Bosons with density-assisted hopping on the square lattice at filling 1

Each site of the infinite square lattice holds any number of bosons, n = b†b. A site has 4 neighbours.
H = −Σ_⟨ij⟩ K_ij + Σ u_i, with K_ij = b_i†b_j + (1/8)b_i†(n_i + n_j)b_j + h.c. and u = (5/2)n(n − 1).
Bound e, the lowest energy per site at mean density ⟨n⟩ = 1.

Bounds and percentage ranges are rounded outwards (lower ends down, upper ends up). Gaps and other percentages come from the printed numbers.

Anderson's bound writes H as a sum of overlapping cluster Hamiltonians h, each at least its lowest level. A chemical potential handles the density: replacing u by v = u + 1.4n shifts e by 1.4. Each h conserves N = Σ n, so small N can be diagonalized (levels at or near the minimum are rounded down, to certified floors). For the tail of large N, h is bounded by a sum of one-site floors, since K_ij ≤ κ_i + κ_j with κ = (7/8)n + ¼n².
A bond has h = −K₁₂ + ¼(v₁ + v₂). On |1, 1⟩, |2, 0⟩ (symmetrized) it is [0.7, −9/4; −9/4, 1.95]. For N = 0…4 the lowest levels are 0, −0.65, −1.0102, −1.007, −0.64. For whole n the floor is 0.375n² − 1.15n ≥ 0.7n − 2.2 on each end, so h ≥ 0.7N − 4.4, which is at least −0.9 from N = 5 on. So e ≥ −1.4 + 2 × (−1.0102) ≥ −3.421.

For the star of bonds around a site, let h be 0.55u + 0.85n at the centre, plus the mean of 0.45u + 1.25n − 2K over its 4 neighbours. For N = 0…8 the lowest levels are 0, −0.454, −0.746, −0.93, −1.0215, −1.0222, −0.932, −0.749, −0.475, and none is below −0.108 from there to N = 12. For whole n the floor is 0.875n² − 2.275n ≥ 0.6n − 2.25 on the centre and 0.15625n² − 0.40625n ≥ 0.6n − 1.6125 on each of 4 tips, so h ≥ 0.6N − 8.7, which is at least −0.9 from N = 13 on. The stars add up to H with u replaced by u + 2.1n, so e ≥ −2.1 − 1.0222 ≥ −3.123.

Trial states bound e from above. The best Gutzwiller product of one-site states that was found has probabilities P(0), P(1), … ≈ 0.273, 0.492, 0.200, 0.032, 0.003, <0.001, … with |⟨b⟩| = 0.97. From its unrounded amplitudes, on-site energy 1.5702 and hopping −4.515 give e ≤ −2.944. Products of clusters of 2 sites, holding 1/4 of the bonds, give −2.951. Those of 4 sites, holding 1/2 of the bonds, give −2.960.

In the table, a cluster's bonds first have equal weights within a class, each with its share of its ends. Then each u, n and bond gets its own weight. The chemical potential is optimized for every entry. Sectors up to the listed N are certified one by one, on symmetric states, which hold the lowest level by Perron–Frobenius. A double star is a bond and every bond that touches it. Gaps from the reweighted bounds to −2.960 are relative to T = 4.50, the size of the hopping energy in the cluster product.
clusters | sites | N ≤ | states in the largest sector | e ≥ (equal) | e ≥ (reweighted) | gap | seconds
bonds | 2 | 24 | 13 | −3.421 | −3.421 | 10% | 0.07
4-rings | 4 | 10 | 47 | −3.178 | −3.178 | 4.8% | 0.05
stars | 5 | 13 | 194 | −3.125 | −3.123 | 3.6% | 0.2
two 4-rings on one bond | 6 | 15 | 3936 | −3.109 | −3.102 | 3.2% | 0.7
double stars | 8 | 24 | 71785 | −3.077 | −3.066 | 2.4% | 30

Once averaged over the lattice's symmetries, a state has the same ⟨n⟩, ⟨u⟩ and ⟨K⟩ throughout each class, and reweighting exploits that. The optimum of the equally weighted double stars has these uncertified averages:
part | averages | its best share of the class's u or K
α: 2 sites of degree 4 | ⟨n⟩ = 1.00, ⟨u⟩ = 1.415 | 0.68
β: 6 sites of degree 1 | ⟨n⟩ = 1.00, ⟨u⟩ = 1.330 | 0.32
1 bond α–α | ⟨K⟩ = 2.18 | 0.30
6 bonds α–β | ⟨K⟩ = 2.24 | 0.70
After reweighting, ⟨u⟩ = 1.400 on sites and ⟨K⟩ = 2.23 on bonds. Leaving the weights of n, of u or of the bonds unoptimized gives −3.066, −3.074 or −3.075. With all weights free, also making equivalent sites agree on every P(n) up to n = 4 adds nothing visible. At the reweighted optimum (−3.066) the 8-site cluster has N = 8, and P(n) ≈ 0.252, 0.523, 0.200, 0.024, 0.001, <0.001, … on a site of degree 4, against 0.269, 0.498, 0.200, 0.031, 0.002, <0.001, … in the cluster product. Thus −3.066 ≤ e ≤ −2.960, and the Gutzwiller bound is too high by 0.35% to 2.8% of T.

With the hopping scaled by s, using reweighted two 4-rings on one bond:
s | e ≥ | Gutzwiller e ≤ | its largest |⟨b⟩|
1/4 | −0.222 | −0.063 | 0.62
1/2 | −0.996 | −0.827 | 0.89
3/4 | −2.011 | −1.842 | 0.95
5/4 | −4.230 | −4.091 | 0.98
As e is concave in s, the true hopping energy at s = 1 is at least (−4.23 + 2.96)/0.25 = −5.08 and at most (−2.96 + 0.996)/0.5 = −3.928.